A wire network of nine cells at flux 1/8 per square

· 1 1 · ·
· 2 3 · ·
4 2 5 6 ·
7 7 8 6 9

Equal digits mark the unit squares of one cell, and thin wires follow the cells' outlines. With f = 1/8 flux quanta per square, bound the lowest eigenvalue λ of (−i d/ds − a)², where a is the vector potential along a wire and junctions are Kirchhoff. In a superconductor, λ sets the Little–Parks shift of Tc.

Bounds are rounded outwards (lower ones down, upper ones up). Percentages come from the printed bounds.

From the picture's lower left corner, the junctions are at A(1, 3), B(2, 3), C(3, 3), D(1, 2), E(2, 2), F(3, 2), G(0, 1), H(1, 1), I(2, 1), J(3, 1), K(4, 1), L(2, 0), M(3, 0), N(4, 0). A ring of length P whose flux is δ from an integer costs at least (2πδ/P)². Share out each wire's kinetic energy among rings:

cells enclosed | wires | P | flux | level | share | share×level ≥
1 | AB AC BC | 6 | 1/4 | π²/144 | 1/10 | 0.0068
4 | DG DH GH | 4 | 1/8 | π²/256 | 1/10 | 0.0038
9 | KN KN′ | 4 | 1/8 | π²/256 | 1/2 | 0.0192
1, 2 | AC AD BC BE DH EI HI | 10 | 1/2 | π²/100 | 1/5 | 0.0197
1, 3 | AB AC BE CF EF | 8 | 3/8 | 9π²/1024 | 3/10 | 0.0260
2, 7 | AB AD BE DH EI GH GL IL | 10 | 1/2 | π²/100 | 1/5 | 0.0197
4, 7 | DG DH GL HI IL | 8 | 3/8 | 9π²/1024 | 1/10 | 0.0086
6, 8 | FJ FK IJ IL KN LM MN | 8 | 3/8 | 9π²/1024 | 1/5 | 0.0173
6, 9 | FJ FK JM KN′ MN | 8 | 3/8 | 9π²/1024 | 3/10 | 0.0260
7, 8 | GH GL HI IJ JM LM | 8 | 3/8 | 9π²/1024 | 1/5 | 0.0173
1, 3, 5 | AB AC BE CF EI FJ IJ | 10 | 1/2 | π²/100 | 1/10 | 0.0098
2, 3, 4 | AB AD BC CF DG EF EI GH HI | 10 | 1/2 | π²/100 | 3/10 | 0.0296
3, 5, 6 | BC BE CF EI FK IJ JM KN MN | 10 | 1/2 | π²/100 | 1/10 | 0.0098
4, 7, 8 | DG DH GL HI IJ JM LM | 10 | 1/2 | π²/100 | 1/5 | 0.0197
5, 6, 8 | EF EI FK IL KN LM MN | 8 | 1/2 | π²/64 | 1/10 | 0.0154
6, 8, 9 | FJ FK IJ IL KN′ LM MN | 10 | 1/2 | π²/100 | 1/5 | 0.0197
1, 2, 3, 4, 5, 6, 7, 8 | AC AD CF DG FK GL KN LM MN | 16 | 3/2 | π²/256 | 1/10 | 0.0038

No wire's shares may exceed 1 in all, and each wire collects share×level from every ring through it. The phase θ is for later.

wire | cells beside it | ℓ | θ = 2πf∫x dy | share used | cost per probability
AB | 1, 2 | 1 | 0 | 1 | 0.0068 + 0.0260 + 0.0197 + 0.0098 + 0.0296 = 0.0919
AC | 1 | 4 | −π/2 | 4/5 | 0.0068 + 0.0197 + 0.0260 + 0.0098 + 0.0038 = 0.0661
AD | 2 | 1 | −π/4 | 4/5 | 0.0197 + 0.0197 + 0.0296 + 0.0038 = 0.0728
BC | 1, 3 | 1 | 0 | 7/10 | 0.0068 + 0.0197 + 0.0296 + 0.0098 = 0.0659
BE | 2, 3 | 1 | −π/2 | 9/10 | 0.0197 + 0.0260 + 0.0197 + 0.0098 + 0.0098 = 0.0850
CF | 3 | 1 | −3π/4 | 9/10 | 0.0260 + 0.0098 + 0.0296 + 0.0098 + 0.0038 = 0.0790
DG | 4 | 2 | 0 | 4/5 | 0.0038 + 0.0086 + 0.0296 + 0.0197 + 0.0038 = 0.0655
DH | 2, 4 | 1 | −π/4 | 4/5 | 0.0038 + 0.0197 + 0.0197 + 0.0086 + 0.0197 = 0.0715
EF | 3, 5 | 1 | 0 | 7/10 | 0.0260 + 0.0296 + 0.0154 = 0.0710
EI | 2, 5 | 1 | −π/2 | 1 | 0.0197 + 0.0197 + 0.0098 + 0.0296 + 0.0098 + 0.0154 = 0.1040
FJ | 5, 6 | 1 | −3π/4 | 4/5 | 0.0173 + 0.0260 + 0.0098 + 0.0197 = 0.0728
FK | 6 | 2 | −π | 1 | 0.0173 + 0.0260 + 0.0098 + 0.0154 + 0.0197 + 0.0038 = 0.0920
GH | 4, 7 | 1 | 0 | 4/5 | 0.0038 + 0.0197 + 0.0173 + 0.0296 = 0.0704
GL | 7 | 3 | 0 | 4/5 | 0.0197 + 0.0086 + 0.0173 + 0.0197 + 0.0038 = 0.0691
HI | 2, 7 | 1 | 0 | 1 | 0.0197 + 0.0086 + 0.0173 + 0.0296 + 0.0197 = 0.0949
IJ | 5, 8 | 1 | 0 | 1 | 0.0173 + 0.0173 + 0.0098 + 0.0098 + 0.0197 + 0.0197 = 0.0936
IL | 7, 8 | 1 | −π/2 | 4/5 | 0.0197 + 0.0086 + 0.0173 + 0.0154 + 0.0197 = 0.0807
JM | 6, 8 | 1 | −3π/4 | 4/5 | 0.0260 + 0.0173 + 0.0098 + 0.0197 = 0.0728
KN | 6, 9 | 1 | −π | 1 | 0.0192 + 0.0173 + 0.0098 + 0.0154 + 0.0038 = 0.0655
KN′ | 9 | 3 | −5π/4 | 1 | 0.0192 + 0.0260 + 0.0197 = 0.0649
LM | 8 | 1 | 0 | 1 | 0.0173 + 0.0173 + 0.0197 + 0.0154 + 0.0197 + 0.0038 = 0.0932
MN | 6 | 1 | 0 | 1 | 0.0173 + 0.0260 + 0.0098 + 0.0154 + 0.0197 + 0.0038 = 0.0920

The cheapest wire bounds the whole, so λ ≥ 0.0649, set by KN′. From above, London's trial state has constant modulus. If its phase winds (0, 1, 0, 0, 0, 0, 0, 0, 0) times around the cells, its loop currents 2πj obey Kirchhoff's equations, with lengths as resistances and winding − flux as the source:

6j₁ − j₂ − j₃ = −1/4
−j₁ + 6j₂ − j₃ − j₄ − j₅ − j₇ = 1 − 1/4
−j₁ − j₂ + 4j₃ − j₅ = −1/8
−j₂ + 4j₄ − j₇ = −1/8
−j₂ − j₃ + 4j₅ − j₆ − j₈ = −1/8
−j₅ + 6j₆ − j₈ − j₉ = −1/4
−j₂ − j₄ + 6j₇ − j₈ = −1/4
−j₅ − j₆ − j₇ + 4j₈ = −1/8
−j₆ + 4j₉ = −1/8

Thus j ≈ (−0.0297, 0.0982, −0.0262, −0.0167, −0.0483, −0.0696, −0.0399, −0.0707, −0.0487), and Σj×(right side) ≈ 0.1348. Times 4π², over the total length 31, this gives λ ≤ 0.1717. The windings (0, 0, 0, 0, 0, 0, 0, 0, 0) give the next-lowest value, 0.2142.

Solving on each wire gives an exact count. The levels below k² number Σ⌊kℓ/π⌋ plus the negative pivots of the Hermitian matrix with diagonal Σ cot kℓ and off-diagonals −Σexp(iθ)/sin kℓ.

Here every kℓ is below π, so only the pivots count.

k | pivots, A to N | count
0.3687 | 5.27, 6.30, 3.82, 4.26, 5.95, 4.77, 3.63, 2.25, 5.93, 4.73, 3.46, 3.42, 3.13, 0.00060 | 0
0.3688 | 5.27, 6.30, 3.81, 4.26, 5.94, 4.77, 3.63, 2.25, 5.93, 4.73, 3.46, 3.42, 3.13, −0.0024 | 1

The count gives 0.135939 ≤ λ ≤ 0.136014. The rings reach 48% of that upper bound, and London's exceeds it by 26%.

The three methods at this and other fields:

flux f | rings' bound, best shares | λ | London's bound | windings
1/20 | 0.0187 | 0.0336 to 0.0337 | 0.0343 | (0, 0, 0, 0, 0, 0, 0, 0, 0)
1/10 | 0.0526 | 0.112 to 0.113 | 0.138 | (0, 0, 0, 0, 0, 0, 0, 0, 0)
1/8 | 0.0691 | 0.135939 to 0.136014 | 0.172 | (0, 1, 0, 0, 0, 0, 0, 0, 0)
1/5 | 0.0809 | 0.202 to 0.203 | 0.240 | (0, 1, 0, 0, 0, 1, 0, 0, 0)
3/10 | 0.102 | 0.209 to 0.210 | 0.236 | (1, 1, 0, 0, 0, 1, 1, 0, 0)
2/5 | 0.0539 | 0.192 to 0.193 | 0.283 | (1, 1, 0, 0, 1, 1, 1, 0, 0)
1/2 | 0.102 | 0.187 to 0.188 | 0.348 | (1, 1, 0, 1, 1, 1, 1, 0, 1)